Magnetization steps of spins 1/2 on a polyhedron of 16 triangles and 6 quadrilaterals

All 16 sites have spin s = 1/2. H = Σ J Sᵢ·Sⱼ over 36 bonds:
J = 1 on the path 1–2–…–16, 1–4, 1–8, 1–12, 2–7, 2–8, 3–5, 3–6, 4–13, 5–13, 5–16, 6–15, 6–16, 7–9, 7–10, 8–12, 9–11, 9–12, 10–15, 11–14, 13–16, 14–16
Bound the lowest energy E(S) of each total spin. With M the total Sᶻ, which M are provably the ground state's in H − hM?

Bounds on E(S) are rounded outwards (lower ones down, upper ones up), and the largest ε is rounded up. Gaps, steps and percentages come from the printed numbers.

The polarized state has E(8) = 36×0.25 = 9. A magnon Σ uᵢS⁻ᵢ lowers this by ε if εuᵢ = Σⱼ J sⱼ(uᵢ − uⱼ). Here Σⱼ J sⱼ is 2 on {1,2,3,4,10,11,14,15} and 2.5 on {5…9,12,13,16}, which leads to ε(ε − 2)²(ε − 3)²(ε² − 4ε + 5/2)(ε² − 4ε + 7/2)(ε² − 5ε + 11/2)(ε² − 6ε + 17/2)(ε³ − 7ε² + 14ε − 13/2) = 0. The largest ε is the top root of ε² − 6ε + 17/2, just under 3.7072. Magnons are bosons whose hard cores and SᶻSᶻ repulsion (J > 0) only raise the energy, so E(8 − k) ≥ 9 − 3.7072k, and ε is the saturation field.

For S = 6, split H − 4M into solvable pieces and their symmetry images, whose minima add up to a lower bound. S(A) sums the spins on the sites A, and a ⊗ b → c gives the sizes of two spins and of their sum. M′ is a piece's own M:
  S₅·S₁₆ − M′ is least at 1/2 ⊗ 1/2 → 0: −0.75 − 1×0 = −0.75; likewise S₈·S₉
  S₆·S₇ − M′ is least at 1/2 ⊗ 1/2 → 0: −0.75 − 1×0 = −0.75; likewise S₁₂·S₁₃
  0.5 S(1,8,12)² − 1.5M′ is least at spin 1/2: 0.5×0.75 − 1.5×(1/2) = −0.375 [8 images]
  S(1,3)·S(2,4) − 2.5M′ is least at 1 ⊗ 1 → 2: 1 − 2.5×2 = −4; likewise S(10,14)·S(11,15)
The pieces' fields total 2.5 + 1.5 = 4 on 1, 2, 3, 4, 10, 11, 14, 15; 2×1.5 + 1 = 4 on 5…9, 12, 13, 16. Subtract the squares' s(s+1) terms, 9. The sum is −2×0.75 − 2×0.75 − 8×0.375 − 2×4 − 9 = −23, so at M = S, E(S) ≥ −23 + 4S.

A moment bound minimizes ⟨H⟩ requiring only ⟨O†O⟩ ≥ 0 for spin polynomials O of a given degree, and that S² acts as S(S+1) in the moments used. From degree 2 it also uses two facts about a sector's lowest state: ⟨[H, Sᵢ·Sⱼ×Sₖ]⟩ = 0, and ⟨[O, [H, O]]⟩ ≥ 0 for O = Σ c Sᵢ·Sⱼ. At S = 6 the sizes are 23 (<0.1 s) and 779 (3 s) moments. Certified bounds on E(S), with the pieces retuned for each S:
S | multiplets | magnons ≥ | pieces ≥ | degree 1 ≥ | degree 2 ≥ | trial ≤
7 | 15 | 5.292 | 5.041 | −3.698 | 5.192 | 5.293
6 | 104 | 1.585 | 1.083 | −6.775 | 1.569 | 1.750
5 | 440 | −2.122 | −2.750 | −9.410 | −1.525 | −1.163
4 | 1260 | −5.829 | −6.334 | −11.605 | −4.081 | −3.654
3 | 2548 | −9.536 | −9.250 | −13.360 | −6.129 | −5.619
2 | 3640 | −13.244 | −11.000 | −14.676 | −7.660 | −7.151
1 | 3432 | −16.951 | −12.000 | −15.553 | −8.664 | −8.285
0 | 1430 | −20.658 | −12.000 | −15.991 | −9.123 | −8.907

Relative to the spectrum's width, about 9 + 8.907 = 17.907, the worst gaps to the trial energies are 66% for magnons (at S = 0), 21% for pieces (at S = 2), 50% for degree 1 (at S = 7) and 2.8% for degree 2 (at S = 3).

M = S is lowest wherever its trial energy − hS is below the lower bound − hS′ of every other spin S′. That proves these steps below saturation:
  M = 0 between h = 0 and −8.664 + 8.907 = 0.243
  M = 6 between h = 1.75 + 1.525 = 3.275 and 5.292 − 1.75 = 3.542
The widest of these, at 3/4 of the full M, spans 7.2% of the saturation field. The table leaves M = 1, 2, 3, 4, 5 and 7 undecided.